Ising model on the triangular bilayer, with J₁, J₁′, J₂ and J₄

The infinite triangular bilayer consists of the integer points (x, y, z) with z = 0 or 1, with metric R² = x² + xy + y² + z². Each site has a spin σ = ±1, and H = Σ J σᵢσⱼ, counting each pair once, with couplings labelled by symmetry class.

class | R² | example | pairs per site
1 | 1 | (0,0,0) to (1,0,0), Δz = 0 | 3
1′ | 1 | (0,0,0) to (0,0,1), Δz = ±1 | 1/2
2 | 2 | (0,0,0) to (1,0,1) | 3
4 | 4 | (0,0,0) to (2,0,0), Δz = 0 | 3

Bound the ground-state energy per site, E₀, for (J₁, J₁′, J₂, J₄) = (3, 2, 1, 1), (1, −1, −1, 1), (−10, 1, 7, 9), (2, 1, −2, 2) and (1, 1, 1, −1).

With spatial averages C = ⟨σᵢσⱼ⟩, the energy per site is E = 3J₁C₁ + (1/2)J₁′C₁′ + 3J₂C₂ + 3J₄C₄. An inequality that holds in every state of a small cluster can be averaged over all the cluster's symmetry images. That makes it a linear constraint on these moments in any configuration, periodic or not. Below, a, b, c, … are the values on a cluster's sites, in order, and brackets give the classes of their pairs. Each step adds a constraint that the last optimum violates, and minimizes E again. The steps were picked from a wider search, with the final certificate known.

For (3, 2, 1, 1), E = 9C₁ + C₁′ + 3C₂ + 3C₄. Term by term, E ≥ −16 at the moments (C₁, C₁′, C₂, C₄) = (−1, −1, −1, −1).
On the equilateral triangle a (0,0,0), b (1,0,0), c (0,1,0) [all pairs in class 1], ⟨(a+b+c)²⟩ = 3 + 6C₁ ≥ 1, as the sum is odd, so L₁ = 1 + 3C₁ ≥ 0. It was −2 at the last optimum; now linear programming gives E ≥ −10 at (−1/3, −1, −1, −1).
On the right triangle a (0,0,0), b (2,0,0), c (1,0,1) [ac, bc in class 2; ab in 4], (a+b+c)² ≥ 1 gives L₂ = 1 + 2C₂ + C₄ ≥ 0. It was −2; now E ≥ −7 at (−1/3, −1, 0, −1).
On (0,0,0), (2,0,0), (0,2,0) [all pairs in class 4], (a+b+c)² ≥ 1 gives L₃ = 1 + 3C₄ ≥ 0. It was −2; now E ≥ −6 at (−1/3, −1, −1/3, −1/3).
On (0,0,0), (1,0,0), (0,0,1) [ab in 1; ac in 1′; bc in 2], (a+b+c)² ≥ 1 gives L₄ = 1 + C₁ + C₁′ + C₂ ≥ 0. It was −2/3; now E ≥ −16/3 at (−1/3, −1/3, −1/3, −1/3).
On a (0,0,0), b (1,0,0), c (0,1,0), d (0,0,1), e (1,0,1) [ab, ac, bc, de in 1; ad, be in 1′; ae, bd, cd, ce in 2], ⟨(a+b+c+d+e)²⟩ = 5 + 8C₁ + 4C₁′ + 8C₂ ≥ 1, so L₅ = 1 + 2C₁ + C₁′ + 2C₂ ≥ 0. It was −2/3; now E ≥ −14/3 at (−1/3, 1/3, −1/3, −1/3).
The certificate is E + 14/3 = (7/3)L₁ + (1/2)L₂ + (5/6)L₃ + L₅, in which no term is negative. From above, a search of periodic cells suggests σ = −1 only at (0,0,0), (1,0,0), (0,0,1), with periods (1,1,0), (−1,2,0) (6-site cell). Per cell 12 of 18, 1 of 3, 12 of 18 and 12 of 18 pairs are antiparallel, which matches the optimum, so E₀ = −14/3.
Relative to the ordering energy (a uniformly random configuration’s energy minus this one’s), 14/3, the gap went 243%, 114%, 50%, 29%, 14%, 0, and dropping one constraint reopens it to 93% (L₁), 7.1% (L₂), 36% (L₃) or 14% (L₅). As C₂ = −1/3 + (1/2)L₂ − (1/6)L₃, any configuration within ε of E₀ has −1/3 − (1/5)ε ≤ C₂ ≤ −1/3 + ε.

For (1, −1, −1, 1), E = 3C₁ − (1/2)C₁′ − 3C₂ + 3C₄. With L₁ to L₅, E ≥ −11/2 at (−1/3, 1, 1, −1/3).
On the sites of L₂, (a+b−c)² ≥ 1 gives L₆ = 1 − 2C₂ + C₄ ≥ 0. It was −4/3; now E ≥ −7/2 at (−1/3, 1, 1/3, −1/3).
On the sites of L₄, (a+b−c)² ≥ 1 gives L₇ = 1 + C₁ − C₁′ − C₂ ≥ 0. It was −2/3; now E ≥ −19/6 at (−1/3, 1/3, 1/3, −1/3).
On the sites of L₅, ⟨(a+b+c−d−e)²⟩ = 5 + 8C₁ − 4C₁′ − 8C₂ ≥ 1, so L₈ = 1 + 2C₁ − C₁′ − 2C₂ ≥ 0. It was −2/3; now E ≥ −17/6 at (−1/3, −1/3, 1/3, −1/3).
The certificate is E + 17/6 = (2/3)L₁ + (2/3)L₃ + L₆ + (1/2)L₈. Take σ = −1 only where x − y − z ≡ 0 mod 3 (6-site cell). Per cell 12 of 18, 2 of 3, 6 of 18 and 12 of 18 pairs are antiparallel, which matches the optimum, so E₀ = −17/6.
Relative to the ordering energy, 17/6, the gap went 94%, 24%, 12%, 0, and dropping one constraint reopens it to 12% (L₁), 47% (L₃), 24% (L₆) or 12% (L₈). For general couplings the multipliers are (3J₁ + J₁′)/3 on L₁, (3J₂ + 6J₄ − J₁′)/6 on L₃, (J₁′ − 3J₂)/2 on L₆ and −J₁′/2 on L₈. Varying J₄ alone, the proof holds for J₄ ≥ 1/3.

For (−10, 1, 7, 9), E = −30C₁ + (1/2)C₁′ + 21C₂ + 27C₄. With L₁ to L₈, E ≥ −93/2 at (1, −1, −1/3, −1/3).
On (0,0,0), (1,0,0), (2,0,0) [ab, bc in 1; ac in 4], (a−b+c)² ≥ 1 gives L₉ = 1 − 2C₁ + C₄ ≥ 0. It was −4/3; now E ≥ −53/2 at (1/3, −1, −1/3, −1/3).
The certificate is E + 53/2 = (21/2)L₂ + (1/2)L₃ + 15L₉ + (1/2)(1 + C₁′). Take σ = −1 only where y + 2z ≡ 0, 1 mod 4 (8-site cell). Per cell 8 of 24, 4 of 4, 16 of 24 and 16 of 24 pairs are antiparallel, which matches the optimum, so E₀ = −53/2.
Relative to the ordering energy, 53/2, the gap went 75%, 0, and dropping one constraint reopens it to 50% (L₂), 3.8% (L₃) or 75% (L₉). The simpler choice of σ = −1 only where z ≡ 1 mod 2 (2-site cell) has moments (1, −1, −1, 1), so the certificate's nonzero term is L₃ = 4, and it lies (1/2)·4 = 2 above the lower bound.

For (2, 1, −2, 2), E = 6C₁ + (1/2)C₁′ − 6C₂ + 6C₄. With L₁ to L₉, E ≥ −13/2 at (−1/3, −1, 1/3, −1/3).
The certificate is E + 13/2 = 2L₁ + L₃ + 3L₆ + (1/2)(1 + C₁′). Take σ = −1 only at (0,0,0), (1,0,1), (0,1,1), with periods (1,1,0), (−1,2,0) (6-site cell). Per cell 12 of 18, 3 of 3, 6 of 18 and 12 of 18 pairs are antiparallel, which matches the optimum, so E₀ = −13/2.
Relative to the ordering energy, 13/2, dropping one constraint reopens the gap to 13% (L₁), 26% (L₃) or 31% (L₆). For general couplings the multipliers are J₁ on L₁, (J₂ + 2J₄)/2 on L₃, −3J₂/2 on L₆ and J₁′/2 on (1 + C₁′). Varying J₄ alone, the proof holds for J₄ ≥ 1.

For (1, 1, 1, −1), E = 3C₁ + (1/2)C₁′ + 3C₂ − 3C₄. With L₁ to L₉, E ≥ −11/2 at (−1/3, 1, −2/3, 1).
On (0,0,0), (0,1,0), (1,0,1) [ab in 1; ac, bc in 2], (a+b+c)² ≥ 1 gives L₁₀ = 1 + C₁ + 2C₂ ≥ 0. It was −2/3; now E ≥ −29/6 at (−1/3, 1/3, −1/3, 1).
On a (2,−1,0), b (0,0,0), c (1,0,0), d (0,1,0), e (1,1,0), f (0,0,1), g (1,1,1) [ac, bc, bd, cd, ce, de in 1; bf, eg in 1′; cf, cg, df, dg in 2; ab, ae, be, fg in a further class 3, with R² = 3; ad in 4; af, ag, bg, ef in a further class 4′, with R² = 4], ⟨(b+2c+2d+e+f+g−a)²⟩ = 13 + 20C₁ + 4C₁′ + 16C₂ − 4C₄ ≥ 1, so L₁₁ = 3 + 5C₁ + C₁′ + 4C₂ − C₄ ≥ 0. It was −2/3; now E ≥ −9/2 at (−1/3, 1, −1/3, 1).
The certificate is E + 9/2 = (1/2)L₁₀ + (1/2)L₁₁ + (5/2)(1 − C₄). Take σ = −1 only where y ≡ 0 mod 2 (4-site cell). Per cell 8 of 12, 0 of 2, 8 of 12 and 0 of 12 pairs are antiparallel, which matches the optimum, so E₀ = −9/2.
Relative to the ordering energy, 9/2, the gap went 22%, 7.4%, 0, and dropping one constraint reopens it to 8.9% (L₁₀) or 7.4% (L₁₁). The simpler choice of σ = −1 only where z ≡ 1 mod 2 (2-site cell) has moments (1, −1, −1, 1), so the certificate's nonzero term is L₁₁ = 2, and it lies (1/2)·2 = 1 above the lower bound.

The searches whose results were kept took 0.01 s, with candidate clusters and inequalities already listed.